The ground-state spin of Fe₇ as a ring of 7 with second-neighbour bonds

All 7 sites are Fe³⁺ (s = 5/2). H = Σ J Sᵢ·Sⱼ over 14 bonds (model values, cm⁻¹):
J = 60 on 1–3, 1–6, 2–4, 2–7, 3–5, 4–6, 5–7
J = 50 on 1–2, 1–7, 2–3, 3–4, 4–5, 5–6, 6–7
Without diagonalizing, which total spin from 1/2 to 35/2 has the least energy E(S)? M is the total Sᶻ.

Bounds are rounded outwards (lower ones down, upper ones up). Differences and the percentage come from the printed bounds.

Lieb–Mattis fails on the loop 1–2–3–1, with its 3 antiferromagnetic bonds. A best collinear state turns 2, 3, 6 down and frustrates 1–7, 2–3, 4–5, 5–7, for an energy −4812.5 + 2×1312.5 = −2187.5 and |M| = 5/2.

S(A) sums the spins on the sites A, and a ⊗ b → c gives the sizes of two spins and of their sum. In a coupled state Sᵢ acts as gᵢS(A) (projection theorem), with g = 1 at first. Joining A to B adds the energy K times the product S(A)·S(B), where K = Σ J gᵢgⱼ over the bonds between them:
  Align S(1,5) to 5: g = 1/2.
  Align S(2,6) to 5: g = 1/2.
  S(1,5) with S₃, 5 ⊗ 5/2 → 5/2: product (8.75 − 30 − 8.75)/2 = −15, K = 2×60×(1/2) = 60, energy −900; g scales by (30 − 15)/8.75 = 12/7 and −5/7.
  S(2,6) with S₄, 5 ⊗ 5/2 → 5/2: product (8.75 − 30 − 8.75)/2 = −15, K = 2×60×(1/2) = 60, energy −900; g scales by (30 − 15)/8.75 = 12/7 and −5/7.
  S(1,3,5) with S(2,4,6), 5/2 ⊗ 5/2 → 3: product (12 − 8.75 − 8.75)/2 = −2.75, K = 2×50×(6/7)×(6/7) + 60×(6/7)×(6/7) + 2×50×(−5/7)×(6/7) + 50×(−5/7)×(−5/7) = 4010/49, energy −22055/98; g scales by 1/2 and 1/2.
  S(1…6) with S₇, 3 ⊗ 5/2 → 1/2: product (0.75 − 12 − 8.75)/2 = −10, K = 2×50×(3/7) + 2×60×(3/7) = 660/7, energy −6600/7.
So min E ≤ −2×900 − 22055/98 − 6600/7 < −2967.9, with S = 1/2. A matrix-product state certifies E(1/2) ≤ −3345.9. Any sector with a lower bound above that is out.

Split H − 327.5M into solvable pieces, whose minima add up to a lower bound. M′ is a piece's own M:
  35 S₁·S₃ − 70M′ is least at 5/2 ⊗ 5/2 → 1: 35×(−7.75) − 70×1 = −341.25; likewise S₁·S₆, S₂·S₄, S₂·S₇, S₃·S₅, S₄·S₆ and S₅·S₇
  12.5 S(1,2,3)² − 62.5M′ is least at spin 3/2: 12.5×3.75 − 62.5×(3/2) = −46.875; likewise S(1,2,7)², S(1,6,7)², S(2,3,4)², S(3,4,5)², S(4,5,6)² and S(5,6,7)²
Bonds in several pieces get their full J: 2×25 = 50 on 1–2; 35 + 25 = 60 on 1–3 (and bonds equivalent by symmetry). The pieces' fields total 2×70 + 3×62.5 = 327.5 on every site. Subtract the squares' s(s+1) terms, 2296.875. The sum is −7×341.25 − 7×46.875 − 2296.875 = −5013.75, so at M = S, E(S) ≥ −5013.75 + 327.5S. That reaches −3345.9 at S ≈ 5.09, and excludes S ≥ 11/2.

A moment bound minimizes ⟨H⟩ requiring only ⟨O†O⟩ ≥ 0 for spin polynomials O of a given degree (at degree 3, scalars and vectors on connected sites), and that S² acts as S(S+1) in the moments used. Optimality adds two facts about a sector's lowest state: ⟨[H, Sᵢ·Sⱼ×Sₖ]⟩ = 0, and ⟨[O, [H, O]]⟩ ≥ 0 for O = Σ c Sᵢ·Sⱼ. Certified bounds on E(S) (costs are for S = 1/2), with a dash where one wasn't run:
S | multiplets | degree 1 (3 moments, <0.1 s) ≥ | degree 2 (27, <0.1 s) ≥ | + optimality (27, <0.1 s) ≥ | + degree 3 (154, 0.4 s) ≥ | trial ≤
1/2 | 1050 | −3973.8 | −3384.3 | −3376.4 | −3346.7 | −3345.9
3/2 | 1974 | −3898.7 | −3311.4 | −3303.6 | −3271.6 | −3262.3
5/2 | 2666 | −3773.6 | −3187.3 | – | – | –
7/2 | 3060 | −3598.4 | −3012.8 | – | – | –
9/2 | 3150 | −3373.2 | −2787.6 | – | – | –
The spins not listed are already excluded.

Degree 1 removes none; degree 2 removes S = 3/2 to 9/2. E(1/2) is enclosed to 0.8 cm⁻¹ (0.024% of 3345.9). So the ground state has S = 1/2, and not the collinear 5/2. The lowest level of another spin lies between −3271.6 + 3345.9 = 74.3 and −3262.3 + 3346.7 = 84.4 cm⁻¹ higher.

Uncertified, symmetrized ⟨Sᵢ·Sⱼ⟩ at S = 1/2 in the last relaxation (trial state in brackets), for one bond of each symmetry class: −1.63 (−1.63) on 1–2, −6.61 (−6.61) on 1–3.